Certifying the spin gap of the dication of tetracene in the Hubbard model

The neutral parent is C₁₈H₁₂, with the SMILES c1ccc2cc3cc4ccccc4cc3cc2c1. Its 18 carbons, numbered in that order, have one π orbital each, and the 21 bonds are 1–2–…–18, 1–18, 4–17, 6–15 and 8–13. The Hamiltonian is H = −t Σ hᵢⱼ + U Σ nᵢ↑nᵢ↓, where hᵢⱼ = Σσ (c†ᵢσ cⱼσ + h.c.) hops along a bond. Here t = 1 and U = 3, so energies are in units of t.

For 16 π electrons in this finite lattice model, E(M) is the lowest energy with Sᶻ = M, that is, with total spin at least M. Is the ground state a singlet, and by what margin?

Bounds are rounded outwards (lower ones down, upper ones up). Gaps and ratios come from the rounded numbers.

The Hückel levels are ±2.467, ±2.194, ±1.777, ±1.467, ±1.295, ±1.194, ±1, ±0.777 and ±0.295, so 16 free electrons close a shell below a gap of 0.482.

Free electrons have −24.34 at M = 0 and −23.86 at M = 1. With the interaction, matrix-product states of bond dimension 200 give E(0) ≤ −15.920 and E(1) ≤ −15.665.

The trial states suggest Δ = E(1) − E(0) ≈ 0.255, but a positive lower bound on Δ needs a lower bound on E(1) above −15.920. We minimize ⟨H⟩ over moments for which ⟨A†B⟩ is a positive semidefinite matrix, and verify the dual solution in interval arithmetic. The sector enters as ⟨A†Z⟩ = 0 for Z = Σnᵢ − 16 and, for M = 1, the total Sᶻ − 1. Moments are averaged over the four permutations of the atoms that preserve H. Rung 0 draws A and B from 1, cᵢσ, nᵢ, nᵢ↑nᵢ↓, cᵢ↑cᵢ↓ and the spins Sᵢ, and each later rung adds a family, all together with adjoints, spin-rotated images and i ↔ j.

rung | added | moments | seconds | E(0) ≥ | E(1) ≥ | Δ ≥ | Δ ≤
0 | – | 312 and 561 | 0.9 | −24.341 | −23.859 | −7.939 | 8.676
1 | nᵢ↓cᵢ↑ on the 18 atoms | 434 and 805 | 1.4 | −17.558 | −17.328 | −1.408 | 1.893
2 | Sᶻᵢcⱼ↑ + S⁻ᵢcⱼ↓ on the 21 bonds | 987 and 1933 | 9.4 | −16.751 | −16.527 | −0.607 | 1.086
3 | c†ᵢσ cⱼσ′ and cᵢσ cⱼσ′ on the 21 bonds | 1648 and 3667 | 43 | −16.732 | −16.512 | −0.592 | 1.067

No rung proves Δ > 0: the last leaves 0.847 between the bounds on E(1), which is 3.3 times the expected gap. The differences of each rung's two lower bounds, 0.230, 0.224 and 0.220 from rung 1 on, are only estimates. At rung 2, a rotation-invariant mixture with only ⟨S²⟩ ≥ 2 has 987 moments and gives E(1) ≥ −16.751, a loss of 0.224.

Some uncertified moments at rung 3, beside the symmetry-averaged trial states', are:

moment | M = 0, optimum | M = 0, trial | M = 1, optimum | M = 1, trial
⟨Sᶻ₁⟩ | 0.000 | 0.000 | 0.042 | 0.017
⟨Sᶻ₃⟩ | 0.000 | 0.000 | 0.077 | 0.116
⟨Sᶻ₄⟩ | 0.000 | 0.000 | 0.019 | −0.023
⟨Sᶻ₅⟩ | 0.000 | 0.000 | 0.098 | 0.136
⟨Sᶻ₆⟩ | 0.000 | 0.000 | 0.027 | 0.008
⟨h₁₂⟩ | 1.126 | 1.153 | 1.111 | 1.177
⟨h₁,₁₈⟩ | 1.148 | 1.153 | 1.131 | 1.117
⟨h₃₄⟩ | 1.019 | 1.041 | 0.995 | 0.978
⟨h₄₅⟩ | 1.038 | 1.015 | 1.038 | 1.071
⟨h₄,₁₇⟩ | 0.869 | 0.905 | 0.859 | 0.903
⟨h₅₆⟩ | 1.040 | 1.058 | 1.002 | 0.956
⟨h₆,₁₅⟩ | 0.855 | 0.864 | 0.875 | 0.983

For other values of U the first rungs give these lower bounds on Δ.

U | E(0) ≤ | E(1) ≤ | difference | rung 1 | rung 2
1 | −20.998 | −20.614 | 0.384 | 0.038 | 0.201
2 | −18.198 | −17.888 | 0.310 | −0.694 | −0.202
4 | −14.092 | −13.893 | 0.199 | −2.020 | −0.984
8 | −10.030 | −9.933 | 0.097 | −3.190 | −1.680
16 | −7.409 | −7.362 | 0.047 | −3.588 | −1.821